Temple and Schur bounds for V₄ as an open chain of 4

Sites 1, 4 are V³⁺ (s = 1); sites 2, 3 are V⁴⁺ (s = 1/2). H = Σ J Sᵢ·Sⱼ over 3 bonds (model values, cm⁻¹):
J = 80 on 3–4
J = 60 on 1–2
J = 18 on 2–3
Bound E(S), the lowest energy of total spin S, and find the ground state's spin.

Bounds are rounded outwards (lower ones down, upper ones up), and the terms of Schur's sum are rounded up. Errors and differences come from the printed numbers.

With S(…) summing spins, H is H₀ = 60 S₁·S₂ + 80 S₃·S₄ plus V = 18 S₂·S₃. If S(1,2) and S(3,4) have spins a and b, H₀ has Kambe's levels ε = 30 a(a+1) + 40 b(b+1) − 192.5. Also 18 S₂·S₃ ≥ −18×(1/2)×(1/2 + 1) = −13.5.

By Weyl, a sector's nth level is at least its nth ε − 13.5; ρ is this bound for n = 2. Its first Kambe state has ⟨H⟩ = η ≥ E, where each bond of V adds J × projection factors × the dot product of the groups it joins. V's squared elements w to other states follow from 6j symbols, and only nonzero ones are listed. Temple gives E ≥ η − Σw/(ρ − η) if η < ρ. The Schur complement gives E ≥ L if L < ρ and Σ w/(ε − 13.5 − L) ≤ η − L.

S = 1, 4 multiplets: (a, b) = (1/2, 1/2) at ε = −140, (3/2, 1/2) at −50, (1/2, 3/2) at −20, (3/2, 3/2) at 70.
  η = −140 + 18×(−1/3)×(−1/3)×(1/4) = −139.5, and ρ = −63.5.
  To (3/2, 1/2) at −50: w = 18²×2/81 = 8
  To (1/2, 3/2) at −20: w = 18²×2/81 = 8
  To (3/2, 3/2) at 70: w = 18²×10/81 = 40
  Temple: E ≥ −139.5 − 56/76 ≥ −140.237.
  Schur: L = −139.884 works, as 8/76.384 + 8/106.384 + 40/196.384 ≤ 0.1048 + 0.0752 + 0.2037 = 0.3837 ≤ 0.384.

S = 0, 2 multiplets: (a, b) = (1/2, 1/2) at ε = −140, (3/2, 3/2) at 70.
  η = −140 + 18×(−1/3)×(−1/3)×(−3/4) = −141.5, and ρ = 56.5.
  To (3/2, 3/2) at 70: w = 18²×2/9 = 72
  Temple: E ≥ −141.5 − 72/198 ≥ −141.864.
  Schur: L = −141.863 works, as 72/198.363 ≤ 0.363 ≤ 0.363.

Diagonalization certifies −139.8665 ≤ E(1) ≤ −139.8664. Errors from that upper end, relative to η − E ≈ −139.5 + 139.8664 = 0.3664, with Schur and Ritz keeping the lowest Kambe states exactly:
  Weyl: ≥ −153.5 (3721%)
  Temple: ≥ −140.237 (101%)
  1 state: ≥ −139.884 (4.8%), ≤ −139.5 (100%)
  2 states: ≥ −139.879 (3.4%), ≤ −139.586 (77%)
  3 states: ≥ −139.8751 (2.4%), ≤ −139.655 (58%)
With the true second level, about −47.72, in place of ρ, Temple's formula would give −139.5 − 56/91.78 ≈ −140.110, an error of 66%.

For other spins Weyl gives E(2) ≥ −63.5 from (3/2, 1/2), E(3) ≥ 56.5 from (3/2, 3/2). So S = 0 is lowest, by between −139.8665 + 141.5 = 1.6335 and −139.8664 + 141.863 = 1.9966 cm⁻¹.